Casimir inequalities for the spin-(½, 3/2, 3/2) Heisenberg distorted diamond chain

Each cell n ∈ ℤ has spins aₙ, bₙ and cₙ of lengths ½, 3/2 and 3/2 (ħ = 1), and

H = Σₙ [2 (aₙ·bₙ + cₙ·aₙ₊₁) + bₙ·cₙ + 4 (aₙ·cₙ + bₙ·aₙ₊₁)].

Bound the ground-state energy per cell, e, in exact rationals by adding angular momenta.

Bounds and percentage ranges are rounded outwards (lower ends down, upper ends up), but a fraction's decimal after ≈ is rounded to the nearest. The gap and percentages come from the printed bounds.

Averaged over n, let x = ⟨aₙ·bₙ + cₙ·aₙ₊₁⟩/2, y = ⟨bₙ·cₙ⟩ and z = ⟨aₙ·cₙ + bₙ·aₙ₊₁⟩/2, so that e = 4x + y + 8z. A block here is two groups of spins, with one coupling inside each and one between them. The pairs in a group of total length A add up to [A(A + 1) − Σs(s + 1)]/2, and groups of lengths A ≥ B have a scalar product in [−B(A + 1), AB]. A block's lowest level, averaged over its images under the lattice's symmetries, is a linear inequality on the means, and a linear program combines these.

Single bonds give x ≥ −5/4, y ≥ −15/4 and z ≥ −5/4, so e ≥ −5 − 15/4 − 10 = −75/4 = −18.75.

Blocks of three spins:
- With b₁ + c₁ of length 0, 1, 2 or 3, 4 a₁·(b₁ + c₁) + b₁·c₁ is at least 0 − 15/4 = −15/4, −4 − 11/4 = −27/4, −6 − 3/4 = −27/4 or −8 + 9/4 = −23/4, so 4x + y + 4z ≥ −27/4 (the last optimum had −55/4).
- a₂·(b₁ + c₂) ≥ −½×(3 + 1), so z ≥ −1 (was −5/4).
Then e = (4x + y + 4z) + 4z ≥ −27/4 − 4 = −43/4 = −10.75. An optimal point is x = 0, y = −11/4, z = −1. Such blocks of four, five or six gain nothing in x, y and z alone.

Bring in the uncoupled p = ⟨bₙ·bₙ₊₁ + cₙ·cₙ₊₁⟩/2 and q = ⟨bₙ·cₙ₊₁⟩, which must cancel in the end:
- With b₁ + c₁ + c₂ of length ½, 3/2, 5/2, 7/2 or 9/2, 7 a₂·(b₁ + c₁ + c₂) + b₁·c₁ + b₁·c₂ + c₁·c₂ is at least −21/2, −25/2, −27/2, −27/2 or −25/2, so 7x + y + 14z + p + q ≥ −27/2.
- With b₁ + c₁ of length 0, 1, 2 or 3, −4 c₂·(b₁ + c₁) + 3 b₁·c₁ is at least 0 − 45/4 = −45/4, −6 − 33/4 = −57/4, −12 − 9/4 = −57/4 or −18 + 27/4 = −45/4, so 3y − 4p − 4q ≥ −57/4.
Then e = (4/7)(7x + y + 14z + p + q) + (1/7)(3y − 4p − 4q) ≥ −54/7 − 57/28 = −39/4 = −9.75. An optimal point is x = −1/4, y = −11/4, z = −3/4, p = −3/4, q = 9/4.

All two-group blocks of up to six among seven consecutive spins (ordered a₁, b₁, c₁, a₂, …), with 12 unknowns, stay at −39/4. The uncoupled p and q were picked with hindsight, by trying subsets of the means in this program's certificate.

From above, take products of blocks in which two groups at full length are coupled to their least total spin. The projection theorem gives the moments, and a bond between blocks has their product. Periods of 1, 2 and 3 cells were searched.
- Single spins, repeated every cell: point a₁ up and b₁, c₁ down. Then x = −3/4, y = 9/4 and z = −3/4, so e ≤ −27/4 = −6.75.
- Pairs, repeated every two cells: couple c₂ with a₂ to total spin 1, pointing down, so that ⟨a₂·c₂⟩ = −5/4, ⟨cᶻ₂⟩ = −5/4 and ⟨aᶻ₂⟩ = 1/4; likewise b₂ with a₃, pointing up; point c₁ up and b₁ down. Then x = (2×3/8 + 2×5/16)/4 = 11/32, y = (−9/4 − 25/16)/2 = −61/32 and z = (−2×3/8 − 2×5/4)/4 = −13/16, so e ≤ −225/32 ≈ −7.0313.
- Up to five spins, repeated every cell: couple b₁ + c₂ (spin 3) with a₂ to total spin 5/2, pointing up, so that, for example, ⟨b₁·a₂⟩ = −1, ⟨bᶻ₁⟩ = 10/7 and ⟨aᶻ₂⟩ = −5/14. Then x = −25/49, y = 100/49 and z = −1, so e ≤ −8.

Numerically, locally translation-invariant density matrices on 7 spins certify e ≥ −8.841 (0.8 s for the best cluster tried), and a matrix-product state of bond dimension 32 certifies e ≤ −8.815 (1 s). The gap between the rational bounds −39/4 and −8 is 1.75, about 20% of |e| ≈ 8.815. By the numerical bounds, the rational lower bound's own error is 51 to 54% of that gap.

The matrix-product state has x = −0.270, y = −0.686, z = −0.881, p = 0.522 and q = 1.694 (uncertified). Its excess over −39/4 is the sum of each inequality's slack times its multiplier:

inequality | slack | multiplier | product
7x + y + 14z + p + q ≥ −27/2 | 0.806 | 4/7 | 0.461
3y − 4p − 4q ≥ −57/4 | 3.328 | 1/7 | 0.475

These products, from the rounded means, add up to 0.936.

With coupling J on the z bonds, e = 4x + y + 2Jz. Keep to coupled pairs. Other blocks then matter too:
- a₂·(c₁ + b₂) ≥ −½×(3 + 1), so x ≥ −1.
- (a₁ + b₁ + c₁)² ≥ 3/4 (spin ½ or more) puts its three pairs' sum at or above (3/4 − 3/4 − 2×15/4)/2, so x + y + z ≥ −15/4.
- b₁·(a₁ + c₁) ≥ −3/2×(2 + 1), so x + y ≥ −9/2.

J | optimal x, y, z | e ≥
0 to 1/2 | −1, −7/2, 3/4 | −15/2 + (3/2)J
1/2 to 2 | −1, −11/4, 0 | −27/4
2 to 8 | 0, −11/4, −1 | −11/4 − 2J